Slowest relaxation of a stirred mixture of 3 species

N particles react by
2A ⇌ 2B, k = 1 forward, 9 back
2A ⇌ 2C, k = 8 forward, 18 back
A + B ⇌ 2B, k = 3 forward, 9 back
A + C ⇌ B + C, k = 3 forward, 9 back
A + C ⇌ 2C, k = 2 forward, 3 back
B + C ⇌ 2C, k = 6 forward, 3 back
at rates k·nn′/N, or k·n(n − 1)/N for like reactants. Bound the master equation's least nonzero decay rate Δ, over all compositions, as N → ∞.

All bounds are rounded outwards (lower ones down, upper ones up). The percentage width comes from the printed bounds.

Write dp/dt = −Hp/N. Detailed balance holds at A:B:C = 3:1:2, so H is similar to a sum of positive terms hᵢⱼ, one for each pair of particles. Two particles: H = [[18,0,0,−18,0,−36], [0,3,0,−18,0,0], [0,0,5,0,−9,−6], [−2,−3,0,36,0,0], [0,0,−3,0,15,−6], [−16,0,−2,0,−6,48]] on AA,AB,AC,BB,BC,CC. So a pair term has norm at most 62.324.

Upper bounds. The fractions obey a′ = −18a² − 3ab − 5ac + 27b² + 9bc + 39c², b′ = 2a² + 3ab + 3ac − 27b² − 15bc + 3c², c′ = 16a² + 2ac + 6bc − 42c². Near an equilibrium, linear observables are eigenfunctions up to an error of order 1/√N, so each nonzero eigenvalue x of the linearized dynamics is at least Δ. Its matrix is minus the Jacobian. For example, by composition A:B:C,
3:1:2 has [[121,−63,−150], [−21,75,−6], [−100,−12,156]]/6, x(3x² − 176x + 1938) = 0, so Δ ≤ (88 − √1930)/3 ≤ 14.69.

Lower bounds. H² sums products of pair terms that coincide (≥ 0), share one particle (T) or are disjoint (R ≥ 0). If T + tR ≥ κH for n particles and some fixed t, averaging over the n-subsets of N particles gives T + tR(n − 3)/(N − 3) ≥ κH(N − 2)/(n − 2). For large N the left side is at most H², so Δ ≥ κ/(n − 2). For n = 3, κ is the least generalized eigenvalue away from the zero mode. On the class of connected states on which H acts:
AAA,AAB,AAC,ABB,ABC,ACC,BBB,BBC,BCC,CCC: H = [[54,0,0,−18,0,−36,0,0,0,0], [0,24,0,−18,0,0,−54,0,−36,0], [0,0,28,0,−9,−6,0,−18,0,−108], [−6,−6,0,42,0,0,−54,0,0,0], [0,0,−6,0,23,−6,0,−36,−6,0], [−48,0,−4,0,−6,58,0,0,−18,−18], [0,−2,0,−6,0,0,108,0,0,0], [0,0,−2,0,−6,0,0,66,−6,0], [0,−16,0,0,−2,−6,0,−12,78,−18], [0,0,−16,0,0,−4,0,0,−12,144]], T = [[1944,0,0,−756,0,−1656,972,0,648,648], [0,306,0,−270,0,216,−3240,0,−1296,648], [0,0,1562,0,−225,90,0,−396,1134,−11340], [−252,−90,0,792,0,144,−5670,0,216,0], [0,0,−150,0,432,−54,0,−2034,−18,864], [−2208,288,60,576,−54,2276,0,504,−1908,−2088], [36,−120,0,−630,0,0,7938,0,0,0], [0,0,−44,0,−339,84,0,2718,−468,108], [288,−576,252,288,−6,−636,0,−936,3564,−2808], [192,192,−1680,0,192,−464,0,144,−1872,13968]], κ = −10.49
That proves nothing.

Lower bounds on Δ as n grows. Knabe's version uses only the n-particle gap ε and the pair term's norm, and the other columns are κ/(n − 2):
n | largest matrix | gap ε of H ≥ | Knabe (ε − 62.324)/(n − 2) | t = 0 | t = 1 | t = 100 | seconds
3 | 10 | 10.35 | none | fails (≈ −10) | fails (≈ −10) | fails (≈ −10) | 0.02
4 | 15 | 22.79 | none | fails (≈ −1.3) | 1.23 | 13.6 | 0.03
5 | 21 | 38.83 | none | 2.06 | 6.09 | 14.44 | 0.03
7 | 36 | 77.27 | 2.9892 | 5.30 | 9.94 | 14.58 | 0.04
10 | 66 | 122.3 | 7.497 | 6.74 | 11.7 | 14.634 | 0.04
15 | 136 | 196.2 | 10.2 | 7.39 | 12.8 | 14.657 | 0.09
25 | 351 | 343.5 | 12.2 | 7.73 | 13.6 | 14.672 | 0.6

So 14.672 ≤ Δ ≤ 14.69, a width of 0.12% of the upper bound. A worst state (uncertified) at n = 25, t = 100 has mean composition 48:19:33%, against 50:17:33% for the best equilibrium above.